Five impenetrable particles of unequal masses

Point particles of masses 3, 3, 6, 4 and 6 keep that order in a hard box of length 1. H = −Σ(1/mᵢ)∂ᵢ², and ψ vanishes at every contact, so this is a billiard in a 5-simplex. Bound its ground energy E, in units of π².

Bounds are rounded outwards (lower ones down, upper ones up). Percentages come from the printed bounds.

Equal masses m are free fermions with E = 55/m, and adding mass lowers E, so 55/6 ≤ E ≤ 55/3.

Let s₀, …, s₅ be the gaps. Their product φ is positive, and its local energy Hφ/φ, whose minimum is a lower bound (Barta), is 2/(3s₀s₁) + 2/(3s₁s₂) + 1/(3s₂s₃) + 1/(2s₃s₄) + 1/(3s₄s₅). Apply AM–GM with the weights (8, 6, 4, 6, 6)/30. The resulting monomial is least at s = (8, 14, 10, 10, 12, 6)/60, so π²E ≥ 8×30³/(6⁶·8⁸·10²⁰·12¹²·14¹⁴·18⁶·24¹⁸·36⁶)^(1/30), or E ≥ 8.318.

Dropping the kinetic energy of every (k + 1)-th particle turns it into a wall that may stand anywhere. A block between walls costs e/length², and by Hölder the blocks together cost at least (Σ∛e)³. Unequal blocks are triangles and tetrahedra, certified by finite elements. Their e and all cube roots are rounded down.

k | frozen particles | blocks' masses and e | cost
1 | 1, 3, 5 | (3) 1/3; (4) 1/4 | (0.693 + 0.629)³ ≥ 2.310
1 | 2, 4 | (3) 1/3; (6) 1/6; (6) 1/6 | (0.693 + 0.550 + 0.550)³ ≥ 5.764
2 | 1, 4 | (3, 6) 1.214; (6) 1/6 | (1.066 + 0.550)³ ≥ 4.220
2 | 2, 5 | (3) 1/3; (6, 4) 1.031 | (0.693 + 1.010)³ ≥ 4.939
2 | 3 | (3, 3) 5/3; (4, 6) 1.031 | (1.185 + 1.010)³ ≥ 10.57
3 | 1, 5 | (3, 6, 4) 3.506 | (1.519)³ ≥ 3.504
3 | 2 | (3) 1/3; (6, 4, 6) 2.662 | (0.693 + 1.385)³ ≥ 8.972
3 | 3 | (3, 3) 5/3; (4, 6) 1.031 | (1.185 + 1.010)³ ≥ 10.57
3 | 4 | (3, 3, 6) 3.752; (6) 1/6 | (1.553 + 0.550)³ ≥ 9.300

Each particle moves in k of its k + 1 rows, so E ≥ 2.310 + 5.764 ≥ 8.074, E ≥ (4.220 + 4.939 + 10.57)/2 ≥ 9.864 and E ≥ (3.504 + 8.972 + 10.57 + 9.300)/3 ≥ 10.78. From above, try Πsᵃ, with a power a for each gap.

gap | adjacent Σ1/m | a | Σ(1/m)/(2a − 1) | mean s
s₀ | 1/3 | 5/4 | 2/9 | 3.5/21.5 = 0.163
s₁ | 1/3 + 1/3 = 2/3 | 3/2 | 1/3 | 4/21.5 = 0.186
s₂ | 1/3 + 1/6 = 1/2 | 3/2 | 1/4 | 4/21.5 = 0.186
s₃ | 1/6 + 1/4 = 5/12 | 5/4 | 5/18 | 3.5/21.5 = 0.163
s₄ | 1/4 + 1/6 = 5/12 | 5/4 | 5/18 | 3.5/21.5 = 0.163
s₅ | 1/6 | 1 | 1/6 | 3/21.5 = 0.140

With Σ(2a + 1) = 21.5 and the fourth column's sum, Dirichlet's integral gives π²E ≤ 20.5×19.5×(55/36)/4. A polynomial factor improves on it:

degree | terms | E ≤ | excess over 10.78 | time
0 | 1 | 15.47 | 44% | 5 ms
1 | 6 | 15.34 | 42% | 6 ms
2 | 21 | 14.13 | 31% | 6 ms
3 | 56 | 13.93 | 29% | 9 ms

So 10.78 ≤ E ≤ 13.93, where the lower bound is that of k = 3. The last trial state has the mean gaps (0.157, 0.197, 0.182, 0.170, 0.168, 0.126).